7 repelling beads joined by 10 springs

Classical beads a to g move in a plane. Each of the springs ab, ac, bc, bd, be, bg, cd, cg, de, ef has the energy r²/2, and each of the 21 pairs of beads adds −ln r, r being their distance. Springs can cross. Enclose the lowest energy E₀.

Bounds are rounded outwards (lower ones down, upper ones up), the best c down, and energies in other dimensions up. Unless stated otherwise, gaps come from the printed bounds.

For any w > 0, −ln r ≥ m(w) − wr²/2 with m = (1 + ln w)/2, and equality at w = 1/r². Giving each pair a weight w leaves Σ m(w) plus a quadratic form in the positions, with the matrix Ω = L − L(w), where L is the springs' graph Laplacian and L(w) that of the weights. So Ω ⪰ 0 proves E₀ ≥ Σ m(w).

Equal weights. The degrees are 2, 5, 4, 3, 3, 1, 2, and det(λ − L) = λ(λ − 2)(λ⁵ − 18λ⁴ + 120λ³ − 360λ² + 462λ − 182). Its lowest nonzero root, 0.682356, must cover the eigenvalue 7w of L(w), so w = 0.09747 (rounded down) and E₀ ≥ −13.95.

Paths. There are 10, 8, 3 pairs at graph distances D = 1, 2, 3. Try w = c/D². By Cauchy–Schwarz a pair's r² is at most D times the sum of r² along a shortest path, so it loads each spring there by c/D, shared equally among such paths. The loads, divided by c, are
be: 1 + (7/2)/2 + (5/2)/3 = 3.5833
ef: 1 + 2/2 + 3/3 = 3
ab bg: 1 + 2/2 + 1/3 = 2.3333
cd de: 1 + (3/2)/2 + (1/2)/3 = 1.9167
ac bd cg: 1 + 1/2 = 1.5
bc: 1 + (1/2)/2 + (1/2)/3 = 1.4167
Loads up to 1 keep Ω ⪰ 0, so c ≈ 0.2791. The unrounded c gives m ≈ −0.1381, −0.8313, −1.2368 and E₀ ≥ −11.75. Testing Ω directly allows c = 0.3868, for −8.32.

Free weights. E is convex in the Gram matrix of the beads, so its minimum in 6 dimensions is easy to find, and its unrounded distances give the best w, here rounded down.
pairs | D | r | w | m | r in 2D
ab bg | 1 | 1.565 | 0.408 | 0.0518 | 1.61
ac cg | 1 | 1.160 | 0.742 | 0.3508 | 1.10
bc | 1 | 0.910 | 1.2 | 0.5912 | 0.82
bd | 1 | 1.002 | 0.996 | 0.4980 | 0.88
be | 1 | 2.049 | 0.238 | −0.2177 | 2.12
cd | 1 | 1.592 | 0.394 | 0.0343 | 1.70
de | 1 | 1.326 | 0.568 | 0.2172 | 1.23
ef | 1 | 1.757 | 0.324 | −0.0635 | 1.75
ad dg | 2 | 2.333 | 0.183 | −0.3491 | 2.36
ae eg | 2 | 3.421 | 0.0854 | −0.7302 | 3.52
ag | 2 | 1.922 | 0.27 | −0.1547 | 2.02
bf | 2 | 3.798 | 0.0693 | −0.8347 | 3.87
ce | 2 | 2.847 | 0.123 | −0.5478 | 2.93
df | 2 | 3.051 | 0.107 | −0.6175 | 2.99
af fg | 3 | 5.123 | 0.038 | −1.1351 | 5.22
cf | 3 | 4.603 | 0.0471 | −1.0277 | 4.69
Ω has the diagonal 0.274, 1.681, 0.752, 0.569, 1.576, 0.377, 0.274, and exact elimination finds only the positive pivots 0.274, 0.400, 0.188, 0.03, 0.05, 0.001. So E₀ ≥ −5.747. Weights of 14 digits (<0.01 s) give −5.726, and with the best of 150 descents in 2D,
−5.726 ≤ E₀ ≤ −5.673.

Relative to the spring energy, which the virial theorem fixes at 10.5, the gap is 79% with equal weights, 58% with paths, 25% with the best c and 0.50% with free weights. The relaxed optimum spans 3 dimensions (numerically), with Σx² = 21.3, 1.85, 0.385 along its principal axes. The trial has Σx² = 22.2, 2.04. Of the gap, from unrounded values, 4.1% is the quadratic form Ω, and the tangents lose 95.9%, led by the rows of bd (28.9%), bc (20.2%) and ac (10.6%). The best energies found in 1D (−4.460) and in 3D (−5.725) obey the same bound.